A ring of 21 squares around 1/6 of a flux quantum

· · · A B · · ·
· C D E F · · ·
· G ○ ○ H I · ·
J K L M N O P ·
Q · · · · R S T
U · · · · · · ·

A flux f = 1/6 threads the hole ○, and the lettered unit squares are field-free, with Neumann walls. Bound the lowest eigenvalue λ₁ of the continuum magnetic Laplacian.

Bounds, including those on the difference between two levels, are rounded outwards (lower ones down, upper ones up). Gaps and that difference come from the printed bounds.

For an upper bound, let ψ have constant modulus, and let its phase change only across the strips from the hole to the outside: D, G, L and M of length 1; AE and HI of length 2. They add like resistors, to Σ1/length = 5, so λ₁ ≤ (π/3)²/(21×5) ≤ 0.0105.

From below, split ψ into its means on the squares and a remainder, which costs at least π². That gives 1/λ₁ ≤ 1/a + 1/π², where a is the lowest level of the squares' graph Laplacian, with the phase π/3 on KL. Less 0.00539, that matrix has these Gaussian pivots:

square | neighbours | diagonal | pivot
A | B E | 1.99461 | 1.995
B | A F | 1.99461 | 1.493
C | D G | 1.99461 | 1.995
D | C E | 1.99461 | 1.493
E | A D F | 2.99461 | 1.655
F | B E H | 2.99461 | 1.247
G | C K | 1.99461 | 1.198
H | F I N | 2.99461 | 2.153
I | H O | 1.99461 | 1.530
J | K Q | 1.99461 | 1.995
K | G J L | 2.99461 | 1.639
L | K M | 1.99461 | 1.384
M | L N | 1.99461 | 1.272
N | H M O | 2.99461 | 1.553
O | I N P R | 3.99461 | 2.217
P | O S | 1.99461 | 1.544
Q | J U | 1.99461 | 1.183
R | O S | 1.99461 | 1.400
S | P R T | 2.99461 | 1.141
T | S | 0.99461 | 0.118
U | Q | 0.99461 | 9.6×10⁻⁵

All 21 are positive, so a > 0.00539 and λ₁ ≥ 0.00538. On Crouzeix–Raviart triangles of diameter h:

h | edges | Liu's bound | linear Ritz | gap/Ritz | time
1 | 144 | 0.00594 | 0.00754 | 21% | 10 ms
1/2 | 540 | 0.00635 | 0.00699 | 9.2% | 30 ms
1/4 | 2088 | 0.00652 | 0.00679 | 4.0% | 60 ms
1/8 | 8208 | 0.00660 | 0.00671 | 1.6% | 0.2 s

Given Liu's bound on a higher level, Lehmann–Goerisch with quartic elements encloses two.

f | graph bound | given | λ₁ | λ₂ | strips' bound
1/12 | 0.00135 | λ₃ ≥ 0.219 | 0.001686 to 0.001687 | 0.1132 to 0.1133 | π²/3780 ≤ 0.00262
1/6 | 0.00538 | λ₃ ≥ 0.22 | 0.006650 to 0.006652 | 0.1073 to 0.1074 | π²/945 ≤ 0.0105
1/4 | 0.0117 | λ₃ ≥ 0.22 | 0.01458 to 0.01459 | 0.09817 to 0.09819 | π²/420 ≤ 0.0235
1/3 | 0.0200 | λ₃ ≥ 0.22 | 0.02486 to 0.02487 | 0.08657 to 0.08659 | 4π²/945 ≤ 0.0418
5/12 | 0.0290 | λ₃ ≥ 0.22 | 0.03604 to 0.03605 | 0.07439 to 0.07440 | 5π²/756 ≤ 0.0653
1/2 | 0.0340 | λ₃ ≥ 0.22 | 0.04266 to 0.04267 | 0.06740 to 0.06741 | π²/105 ≤ 0.0940

At f = 1/2 they avoid crossing by 0.0247 to 0.0248, and the lower quartic state has these probabilities, in percent and uncertified:

   ·    ·    ·  3.8  4.5    ·    ·    ·
   ·  0.2  1.3  3.4  5.0    ·    ·    ·
   ·  0.1    ○    ○  6.3  7.7    ·    ·
 0.7  0.8  2.0  4.2  6.7  8.8 10.2    ·
 0.9    ·    ·    ·    · 10.0 10.8 11.6
 1.0    ·    ·    ·    ·    ·    ·    ·